Barta's bound for the XY model on a ring of 12 with third-neighbour bonds

For 12 spins 1/2, H = Σ (SᵢˣSⱼˣ + SᵢʸSⱼʸ) over 24 bonds: the path 1–2–…–12, 1–4, 1–10, 1–12, 2–5, 2–11, 3–6, 3–12, 4–7, 5–8, 6–9, 7–10, 8–11, 9–12. Bound the lowest energy E with total Sᶻ = 0, and the step from E to the lowest energy with Sᶻ = 1.

Bounds are rounded outwards (lower ones down, upper ones up) unless marked “about”, and the stars' minima are rounded down. Errors and the step's range come from the printed bounds.

Rotating the sublattice {1,3,5,7,9,11} by π about z (Marshall) makes every exchange element −1/2, so E ≥ min Hψ/ψ for any ψ > 0 on the 924 configurations with 6 spins down. If a counts antiparallel bonds, ψ = 1 has Hψ/ψ = −0.5a. As a is at most 24 and averages 24×2×6×6/(12×11) = 144/11, −12 ≤ E ≤ −6.545.

Take ψ = tᵃ with t = 1.11. Exchanging an antiparallel bond's spins adds −½t^(the change in a) to the diagonal energy. The worst configuration at each a:
a | configurations | down spins of the worst | Hψ/ψ
24 | 2 | {1,3,5,7,9,11} | −½(24t⁻⁶) ≥ −6.416
18 | 48 | {1,2,4,6,8,10} | −½(t⁶ + 5t⁻² + 8t⁻⁴ + 4t⁻⁶) ≥ −6.669
16 | 90 | {1,2,3,7,8,9} | −½(4t² + 12t⁻²) ≥ −7.334
14 | 312 | {1,2,3,6,7,8} | −½(4t² + 8 + 2t⁻²) ≥ −7.276
12 | 340 | {1,2,5,6,9,10} | −½(12t²) ≥ −7.393
10 | 120 | {1,2,4,5,7,10} | −½(t⁶ + 2t⁴ + 7t²) ≥ −6.766
8 | 12 | {1…6} | −½(2t⁶ + 4t⁴ + 2t²) ≥ −6.139
So E ≥ −7.393. Raising t worsens the row a = 12, and lowering it a = 16. Numerically, those values of a hold 25% and 17% of the true state's weight.

For comparison, a star of d bonds with Sᶻ = m has its lowest level at −Δ/4 − ½√((d+1)²/4 + (Δ² − 1)m²) if |m| ≤ (d − 1)/2, where Δ = 0 is the zz coupling. Its polarized states, at Δd/4, lie higher. H is the sum of the stars of 4 bonds around {1,3,5,7,9,11}, with the minima −½√(2.5² − 1×0.5²), so E ≥ −6×1.225 = −7.35.

The eigenvector certifies −6.83772 ≤ E ≤ −6.83771. Barta's and Rayleigh's bounds, each optimized, with parameters counted after symmetry and errors relative to that upper end:
  tᵃ (1 parameter): −7.349 (7.5%) and −6.811 (0.39%)
  a factor per bond (2 parameters): −7.312 (6.9%) and −6.811 (0.39%)
  + pairs at distance 2 (5 parameters): −6.957 (1.7%) and −6.8354 (0.034%)
  + all pairs (5 parameters): −6.957 (1.7%) and −6.8354 (0.034%)
Rayleigh's best t is about 1.109, and at its unrounded value Barta's bound is about −7.39.

With 5 spins down, such functions give [−6.721, −6.6301]. So by them alone the step lies between −6.721 + 6.8354 = 0.1144 and −6.6301 + 6.957 = 0.3269. That sector's eigenvector certifies [−6.63147, −6.63146], and the two eigenvectors narrow the difference to [0.20624, 0.20626].